Bounds on the spin states of a ligand-bridged chain of four spin-1/2 ions, with a hole

The cluster has seven orbitals and nine electrons, with model parameters in eV:
- ions A, B, C and D: orbital d₁ at ε = −1; U = 3
- ligands L, M and P: orbital p at ε = −4; U = 4
Each atom has Σ εᵢnᵢ + U Σ nᵢ↑nᵢ↓. The hopping −t Σσ (c†ᵢσ cⱼσ + h.c.) has t = 0.8 for A(d₁)–L(p), B(d₁)–L(p), B(d₁)–M(p), C(d₁)–M(p), C(d₁)–P(p) and D(d₁)–P(p).

E(S) is this finite model's lowest energy with total spin S, measured from −16 eV, the rounded minimum without hopping. Which spin is lowest, and how much of the Hilbert space does a proof need?

Bounds are rounded outwards (lower ones down, upper ones up, after a tiny safety margin that can shift even round values). Differences and percentages come from the printed numbers.

Write n(s) for an atom with n electrons and spin s. The atomic multiplets used below are
- A, B, C and D: 0(0) at 0; 1(1/2) at −1; 2(0) at 1
- L, M and P: 1(1/2) at −4; 2(0) at −4

Sort the states of spin S into classes by the multiplet on each atom, merging classes that differ by a symmetry of the bond pattern. If a state's parts have lengths xₖ, then ⟨H⟩ ≥ Σ fₖxₖ² − 2Σ τₖₗxₖxₗ, where fₖ is class k's atomic energy and τₖₗ, for l < k, is the norm of the hopping between two classes. So this comparison matrix's lowest eigenvalue bounds E(S) from below. The matrix has 136 classes for S = 1/2, 82 classes for S = 3/2 and 12 classes for S = 5/2, of which the table lists the main ones.

class | A L B M C P D | f | τ to earlier rows, S = 1/2 | τ to earlier rows, S = 3/2 | τ to earlier rows, S = 5/2 | x² at the bound, S = 1/2 | true weight
1 | 1(1/2) 2(0) 1(1/2) 1(1/2) 1(1/2) 2(0) 1(1/2) | 0 | – | – | – | 0.148 | 0.193
2 | 1(1/2) 2(0) 1(1/2) 2(0) 1(1/2) 1(1/2) 1(1/2) | 0 | – | – | – | 0.232 | 0.219
3 | 1(1/2) 2(0) 1(1/2) 2(0) 0(0) 2(0) 1(1/2) | 1 | 1.39 to 1, 1.13 to 2 | 1.39 to 1, 1.13 to 2 | no such state | 0.135 | 0.155
4 | 1(1/2) 2(0) 1(1/2) 2(0) 1(1/2) 2(0) 0(0) | 1 | 1.13 to 2 | 1.13 to 2 | no such state | 0.043 | 0.032
5 | 1(1/2) 1(1/2) 2(0) 2(0) 1(1/2) 1(1/2) 1(1/2) | 2 | 0.800 to 2 | 0.800 to 2 | 0.800 to 2 | 0.035 | 0.030
6 | 1(1/2) 2(0) 1(1/2) 1(1/2) 2(0) 1(1/2) 1(1/2) | 2 | 1.13 to 1, 0.800 to 2 | 1.13 to 1, 0.800 to 2 | 1.13 to 1, 0.800 to 2 | 0.082 | 0.084
7 | 1(1/2) 2(0) 2(0) 1(1/2) 1(1/2) 1(1/2) 1(1/2) | 2 | 0.800 to 2 | 0.800 to 2 | 0.800 to 2 | 0.024 | 0.020
8 | 2(0) 1(1/2) 1(1/2) 1(1/2) 1(1/2) 2(0) 1(1/2) | 2 | 1.13 to 1 | 1.13 to 1 | 1.13 to 1 | 0.048 | 0.049
9 | 2(0) 1(1/2) 1(1/2) 2(0) 1(1/2) 1(1/2) 1(1/2) | 2 | 0.800 to 2 | 0.800 to 2 | 0.800 to 2 | 0.039 | 0.033
10 | 1(1/2) 2(0) 0(0) 2(0) 2(0) 1(1/2) 1(1/2) | 3 | 0.800 to 3, 1.13 to 5, 1.13 to 6 | 0.800 to 3, 1.13 to 5, 1.13 to 6 | no such state | 0.026 | 0.025
11 | 2(0) 1(1/2) 0(0) 2(0) 1(1/2) 2(0) 1(1/2) | 3 | 0.800 to 3, 1.13 to 8 | 0.800 to 3, 1.13 to 8 | no such state | 0.013 | 0.013
12 | 2(0) 1(1/2) 1(1/2) 2(0) 0(0) 2(0) 1(1/2) | 3 | 0.800 to 3, 1.13 to 8, 1.13 to 9 | 0.800 to 3, 1.13 to 8, 1.13 to 9 | no such state | 0.024 | 0.023
13 | 1(1/2) 1(1/2) 2(0) 1(1/2) 2(0) 1(1/2) 1(1/2) | 4 | 1.13 to 5, 1.13 to 6 | 1.13 to 5, 1.13 to 6 | 1.13 to 5, 1.13 to 6 | 0.009 | 0.008
14 | 2(0) 1(1/2) 1(1/2) 1(1/2) 2(0) 1(1/2) 1(1/2) | 4 | 0.800 to 6, 0.800 to 8, 0.800 to 9 | 0.800 to 6, 0.800 to 8, 0.800 to 9 | 0.800 to 6, 0.800 to 8, 0.800 to 9 | 0.012 | 0.011
the rest | … | … | … | … | … | 0.130 | 0.105

With their entries unrounded, the whole matrices' lowest eigenvalues are at least −3.088, −2.994 and −1.295. Next, keep all states below a cut in f. Alone they give an upper bound. Keeping their coupling to the rest, whose own block is replaced by floors from its comparison matrix, gives a lower bound. For S = 1/2 the cuts keep 15, 83, 269, 427 and 487 of 490 states. The last row is a verified diagonalization, and the others took 2.2 s in all.

method | E(1/2) | E(3/2) | E(5/2)
classes by charge alone | ≥ −3.088 | ≥ −2.994 | ≥ −1.295
classes by multiplet | ≥ −3.088 | ≥ −2.994 | ≥ −1.295
cut at 1 eV | [−3.088, 0.001] | [−2.994, 0.001] | [−1.295, 0.001]
cut at 3 eV | [−3.088, −1.989] | [−2.938, −1.975] | [−1.295, −1.113]
cut at 6 eV | [−2.843, −2.545] | [−2.655, −2.452] | [−1.295, −1.294]
cut at 10 eV | [−2.829, −2.800] | [−2.653, −2.646] | [−1.295, −1.294]
cut at 16 eV | [−2.825, −2.823] | [−2.653, −2.652] | [−1.295, −1.294]
all states | [−2.8245, −2.8244] | [−2.6529, −2.6528] | [−1.2947, −1.2946]

For S = 1/2 the multiplet bound misses the last row's upper end by 0.2636 eV, or 9.3% of |E(1/2)|, which measures the gain from hopping. Making the true state's couplings between classes all negative changes nothing, so the slack comes from its parts not attaining the norms and floors. The ground state is a doublet, and the quartet is 171.5 to 171.7 meV higher. Given its upper bound, the rows down to the cut at 6 eV already exclude the other spins shown.

With every hopping scaled, the bound by multiplet and a numerical eigenvector give these brackets.

factor | E(1/2) | E(3/2) | E(5/2) | width/|E(1/2)|
0.25 | [−0.323, −0.295] | [−0.322, −0.291] | [−0.10534, −0.10533] | 9.5%
0.5 | [−1.049, −0.963] | [−1.042, −0.938] | [−0.39241, −0.39240] | 8.9%
1.5 | [−5.571, −5.088] | [−5.276, −4.621] | [−2.40216, −2.40215] | 9.5%
2 | [−8.285, −7.575] | [−7.712, −6.715] | [−3.59483, −3.59482] | 9.4%